Onsager's bound for 10 ions in a round harmonic trap

10 classical point ions move in three dimensions: 8 of kind A (charge q = 2, stiffness s = 1) and 2 of kind B (charge q = 1, stiffness s = 2). A pair at distance r has the energy qq′/r, and the trap gives each particle qsρ²/2, where ρ is its distance from the centre. Enclose the lowest energy E₀.

Bounds are rounded outwards (lower ones down, upper ones up). Percentage gaps come from the printed bounds, and shares of the gap are rounded so that they add up.

Onsager's idea is to smear each charge over a ball of radius a. By Newton's theorem that can only lower the repulsions, and it adds the self-energy 3q²/(5a). The result is a charged fluid, whose energy is convex in its density, so it can't lie below the fluid's equilibrium.

The fluid. A layer that encloses the charge y balances at ρ³ = y/s, and adds (3/2)(sy²)^(1/3) per unit charge, whose integral is 0.9(sy⁵)^(1/3). Stiffer kinds lie inside, with empty gaps between them.
kind | y | ρ | energy
B | 0 to 2 | 0 to 1 | 3.60
A | 2 to 18 | 1.26 to 2.621 | 108.41
The total is 112.01.

Smearing also raises a particle's trap energy by (3/10)qsa². The two costs are least at a³ = q/s, when the ball has the fluid's density, and then total 0.9q²/a. The table uses the unrounded a.
kind | a | cost each | cost in all
A | 1.2599 | 2.85732 | 22.86
B | 0.7937 | 1.13393 | 2.27
Subtracting 25.13 gives E₀ ≥ 86.88.

The best of 300 numerical descents gives 86.88 ≤ E₀ ≤ 88.55. Its particles lie at these ρ:
kind | fluid | crystal | 2a | median distance to the nearest particle of any kind
A | 1.26–2.62 | 8 at 1.90 | 2.52 | 1.67
B | 0.00–1.00 | 2 at 0.56 | 1.59 | 1.12

Overlapping balls account for 3.2% of the gap (uncertified, from unrounded values): 16 AA pairs within 2.52, the closest at 2.27 (0.2%); 8 AB pairs within 2.05, the closest at 1.67 (2.0%) and 1 BB pair within 1.59, the closest at 1.12 (1.0%). The rest is the smeared crystal's energy above the fluid's. Relative to the correlation energy, 23.46, by which the crystal undercuts the 112.01 of the fluid, the gap is 7.1%. Other shapes, each at its best size, do no better:
smearing | lower bound | gap
hollow spheres | 85.62 | 12%
Gaussian clouds | 86.03 | 11%
balls of one radius, 1.193 | 86.36 | 9.3%

By the virial theorem the trap holds a third of E₀, so in any ground state its energy is between 28.96 and 29.52.